Cutting an open sawtooth chain of 8 triangles into fragments: lower bounds in the attractive Hubbard model

The 17 sites have one orbital each, and the 24 bonds are 1–2–…–9, 1–10, 2–10, 2–11, 3–11, 3–12, 4–12, 4–13, 5–13, 5–14, 6–14, 6–15, 7–15, 7–16, 8–16, 8–17 and 9–17. The Hamiltonian is H = −t Σ hᵢⱼ + U Σ nᵢ↑nᵢ↓, where hᵢⱼ = Σσ (c†ᵢσ cⱼσ + h.c.) hops along a bond. Here t = −1 and U = −2, so energies are in units of |t|.

We bound E₀, the lowest energy of this finite lattice model with 16 electrons, using interacting pieces of at most five sites.

Bounds are rounded outwards (lower ones down, upper ones up). Gaps and percentages come from the printed numbers.

From above, the best determinant found gives −31.831 and a matrix-product state of bond dimension 200 gives E₀ ≤ −32.661, with a hopping energy of −22.3. For a lower bound, put xᵢ = nᵢ − 1 and qᵢ = xᵢ²/2. Since Σxᵢ = −1, the on-site terms equal −2Σqᵢ + 1, and any multiple μ(Σxᵢ + 1) can be subtracted. If H is cut into pieces, E₀ is at least the sum of their lowest eigenvalues, each taken over all electron numbers N and spins S (Anderson's bound).

Start with the stars (a site and its neighbours). A piece that lies inside a larger one is dropped. Each term is shared equally among those of the seven pieces that contain it. Here μ = −0.6, which leaves a constant of 1.6. Like pieces share a row.

piece | how many | N, S | energy ≥
h₁₂ + h₁,₁₀ + h₂,₁₀ + 0.5(h₂₃ + h₂,₁₁ + h₃,₁₁) − 2(q₁ + q₁₀) − (q₂ + q₁₁) − (2/3)q₃ + 0.6(x₁ + x₁₀) + 0.3(x₂ + x₁₁) + 0.2x₃ | 2 | 6, 0 | −6.921
0.5(h₂₃ + h₂,₁₁ + h₃₄ + h₃,₁₁ + h₃,₁₂ + h₄,₁₂) − (q₂ + q₁₁ + q₁₂) − (2/3)(q₃ + q₄) + 0.3(x₂ + x₁₁ + x₁₂) + 0.2(x₃ + x₄) | 2 | 6, 0 | −4.567
0.5(h₃₄ + h₃,₁₂ + h₄₅ + h₄,₁₂ + h₄,₁₃ + h₅,₁₃) − (2/3)(q₃ + q₄ + q₅) − (q₁₂ + q₁₃) + 0.2(x₃ + x₄ + x₅) + 0.3(x₁₂ + x₁₃) | 3 | 6, 0 | −4.481

So E₀ ≥ 1.6 − 2×6.921 − 2×4.567 − 3×4.481 = −34.819. The pieces' ground states disagree: ⟨h₂,₁₁⟩ is −1.56 in {2, 3, 4, 11, 12} but −0.80 in {1, 2, 3, 10, 11} (the symmetry-averaged trial state has −1.16), and ⟨q₃⟩ is 0.299 in {2, 3, 4, 11, 12} but 0.326 in {1, 2, 3, 10, 11} (the trial state has 0.305). Moving a little of a term to the piece where it contributes the higher energy raises the sum.

The next table tunes the shares, then adds a free-electron piece that spans the whole graph (its minimum is −Σ|one-electron levels|), and then lets overlapping pieces trade terms Sᵢ·Sⱼ, xᵢxⱼ and longer hops that cancel in the sum. Each entry has its own tuned μ.

pieces | how many | sites in each | equal | tuned | free piece | trades | gap/hopping energy | seconds
bonds | 24 | 2 | −55.560 | −54.583 | −37.853 | −37.853 | 23% | 1.2
stars | 7 | 5 | −34.329 | −33.115 | −33.115 | −32.895 | 1.0% | 4.0
connected triples | 36 | 3 | −43.537 | −35.623 | −34.699 | −34.676 | 9.0% | 4.4
triangles | 8 | 3 | −35.791 | −35.717 | −34.699 | −34.699 | 9.1% | 0.5
connected sets of four | 52 | 4 | −42.484 | −33.997 | −33.973 | −33.668 | 4.5% | 17

For the stars, the three steps remove 73%, 0% and 13% of the equal shares' gap.

Here is a whole certificate on the stars, with the shares from the column “tuned” rounded. Here μ = −0.71, which leaves a constant of 1.71. Copies are images under the symmetries of H. A piece's slack is its mean in the symmetry-averaged trial state less its bound.

piece | copies | N, S | energy ≥ | slack
h₁₂ + h₁,₁₀ + h₂,₁₀ + 0.45h₂₃ + 0.65h₂,₁₁ + 0.28h₃,₁₁ − 2(q₁ + q₁₀) − 2.15q₂ + 0.17q₃ − 0.88q₁₁ + 0.71(x₁ + x₁₀) + 0.54x₂ + 0.17x₃ + 0.3x₁₁ | 2 | 4, 0 | −6.616 | 0.038
0.55h₂₃ + 0.35h₂,₁₁ + 0.5h₃₄ + 0.72h₃,₁₁ + 0.7h₃,₁₂ + 0.32h₄,₁₂ + 0.15q₂ − 2.32q₃ + 0.16q₄ − 1.12q₁₁ − 1.03q₁₂ + 0.17x₂ + 0.38x₃ + 0.18x₄ + 0.41x₁₁ + 0.36x₁₂ | 2 | 6, 0 | −4.451 | 0.076
0.5h₃₄ + 0.3h₃,₁₂ + 0.51h₄₅ + 0.68h₄,₁₂ + 0.69h₄,₁₃ + 0.32h₅,₁₃ + 0.15q₃ − 2.29q₄ + 0.12q₅ − 0.97q₁₂ − 1.01q₁₃ + 0.16x₃ + 0.36(x₄ + x₁₃) + 0.17x₅ + 0.35x₁₂ | 2 | 6, 0 | −4.253 | 0.081
0.49(h₄₅ + h₅₆) + 0.31(h₄,₁₃ + h₆,₁₄) + 0.68(h₅,₁₃ + h₅,₁₄) + 0.13(q₄ + q₆) − 2.24q₅ − 0.99(q₁₃ + q₁₄) + 0.17(x₄ + x₆) + 0.37x₅ + 0.35(x₁₃ + x₁₄) | 1 | 6, 0 | −4.200 | 0.079

So E₀ ≥ 1.71 − 2×6.616 − 2×4.451 − 2×4.253 − 4.200 = −33.130. The slacks of all copies add up to 0.469, which is this certificate's gap, and 35% of that lies in the piece on {3, 4, 5, 12, 13} and its image. The best entry in the table of all the cuts gives −32.895 ≤ E₀ ≤ −32.661.